He⁺ in a spherical cavity with a metal wall: local-energy bounds

In atomic units, H = −½∇² − 2/r + 0.25 − 4/(64 − r²) acts in the 3D continuum region r < 8, with ψ = 0 at r = 8. The last two terms are the potentials of the charge that the nucleus and the electron induce on the grounded wall. Bound E, the lowest level with ℓ = 3, from both sides. Levels are counted within that sector.

Bounds are rounded outwards (lower ones down, upper ones up). Gaps come from the printed numbers.

Put r = 8x and write the radial function as r³ f(x). On 0 < x < 1,
  Hf = [−(x − x³)f″ − (8 − 8x²)f′ − (32 − 24x − 32x² + 32x³)f]/(128x − 128x³).
The boundary condition is f(1) = 0. If f > 0 inside, E lies between the extremes of the local energy e = Hf/f (Barta). For e to stay finite, f needs f′(0) = −4f(0) (the cusp) and f″(1) = −4f′(1).

For f = a₀ + a₁x + a₂x² + a₃x³ that means 4a₀ + a₁ = 0, a₀ + a₁ + a₂ + a₃ = 0 and 2a₁ + 5a₂ + 9a₃ = 0, so f = 4 − 16x + 19x² − 7x³ = (1 − x)(4 − 12x + 7x²). It has a zero between 0 and 1/2, since f(1/2) = −1/8, and gives no bound.

Degree 5 allows:
  f = (1 − x)(12 − 36x + 50x² − 34x³ + 9x⁴) = 12 − 48x + 86x² − 84x³ + 43x⁴ − 9x⁵,
  f′ = −48 + 172x − 252x² + 172x³ − 45x⁴,
  f″ = 172 − 504x + 516x² − 180x³,
  (128x − 128x³)·Hf = 276x − 1384x² + 2488x³ − 1084x⁴ − 2228x⁵ + 3308x⁶ − 1664x⁷ + 288x⁸,
  e = (69 − 208x + 137x² + 211x³ − 272x⁴ + 72x⁵)/(384 − 768x + 448x² + 512x³ − 800x⁴ + 288x⁵).
Expand both polynomials in x^j(1 − x)^(5 − j):
j | numerator | denominator | ratio
0 | 69 | 384 | 0.180
1 | 137 | 1152 | 0.119
2 | −5 | 1216 | −0.004
3 | 64 | 1088 | 0.059
4 | 74 | 416 | 0.178
5 | 9 | 64 | 0.141
The denominators are positive, so f has no other zero and e is a weighted mean of the ratios. Rows 2 and 0, rounded outwards, prove −0.005 ≤ E ≤ 0.180. Subdivision sharpens that to 0.079 ≤ E ≤ 0.180, with e least near x = 0.53.

Degree 8 does better:
  f = (1 − x)(81 − 243x + 382x² − 401x³ + 301x⁴ − 158x⁵ + 52x⁶ − 8x⁷) = 81 − 324x + 625x² − 783x³ + 702x⁴ − 459x⁵ + 210x⁶ − 60x⁷ + 8x⁸,
  f′ = −324 + 1250x − 2349x² + 2808x³ − 2295x⁴ + 1260x⁵ − 420x⁶ + 64x⁷,
  f″ = 1250 − 4698x + 8424x² − 9180x³ + 6300x⁴ − 2520x⁵ + 448x⁶,
  (128x − 128x³)·Hf = 1062x − 4286x² + 7458x³ − 6838x⁴ + 988x⁵ + 8124x⁶ − 14772x⁷ + 13832x⁸ − 7488x⁹ + 2176x¹⁰ − 256x¹¹,
  e = (531 − 1081x + 1036x² − 266x³ − 1074x⁴ + 2180x⁵ − 1952x⁶ + 832x⁷ − 128x⁸)/(5184 − 10368x + 8896x² − 1216x³ − 6400x⁴ + 9152x⁵ − 6784x⁶ + 2816x⁷ − 512x⁸).
Expand both polynomials in x^j(1 − x)^(8 − j):
j | numerator | denominator | ratio
0 | 531 | 5184 | 0.10243
1 | 3167 | 31104 | 0.10182
2 | 8337 | 81472 | 0.10233
3 | 12985 | 124736 | 0.10410
4 | 12471 | 120960 | 0.10310
5 | 7845 | 76736 | 0.10223
6 | 3191 | 30976 | 0.10302
7 | 739 | 7296 | 0.10129
8 | 78 | 768 | 0.10156
Rows 7 and 3, rounded outwards, prove 0.10128 ≤ E ≤ 0.10410. Subdivision sharpens that to 0.10153 ≤ E ≤ 0.10297, with e least near x = 0.98.

The next level in the sector is Δ ≈ 0.372 higher. Polynomials fitted to flatten e about a numerical solution's energy, checked exactly, give:
degree | lower | upper | gap/Δ | seconds
5 | 0.065 | 0.146 | 0.22 | 0.01
7 | 0.1017 | 0.1034 | 0.0046 | 0.01
9 | 0.1025632 | 0.1025709 | 2.1e-5 | 0.01
11 | 0.1025666 | 0.1025678 | 3.2e-6 | 0.02
14 | 0.1025671926 | 0.1025671985 | 1.6e-8 | 0.05

At E ≈ 0.10257 the eigenfunction's series begins 1 − 4x + 7.72x² − 9.68x³ + 8.76x⁴ − 5.89x⁵, and f/81 begins 1 − 4x + 7.72x² − 9.67x³ + 8.67x⁴ − 5.67x⁵. The printed f of degree 8 has ⟨r⟩ ≈ 5.325, against 5.327 for the eigenfunction (both uncertified). Its bounds are 0.0039 Δ apart, while its mean energy is only 7.4e-7 Δ above E (from unrounded values).

Local-energy bounds on the lowest level at four values of ℓ:
ℓ | lower | upper
0 | −1.81326 | −1.81325
1 | −0.32219 | −0.32218
2 | −0.05129 | −0.05128
3 | 0.10256 | 0.10257
So E lies above the lowest levels of ℓ = 0, 1 and 2.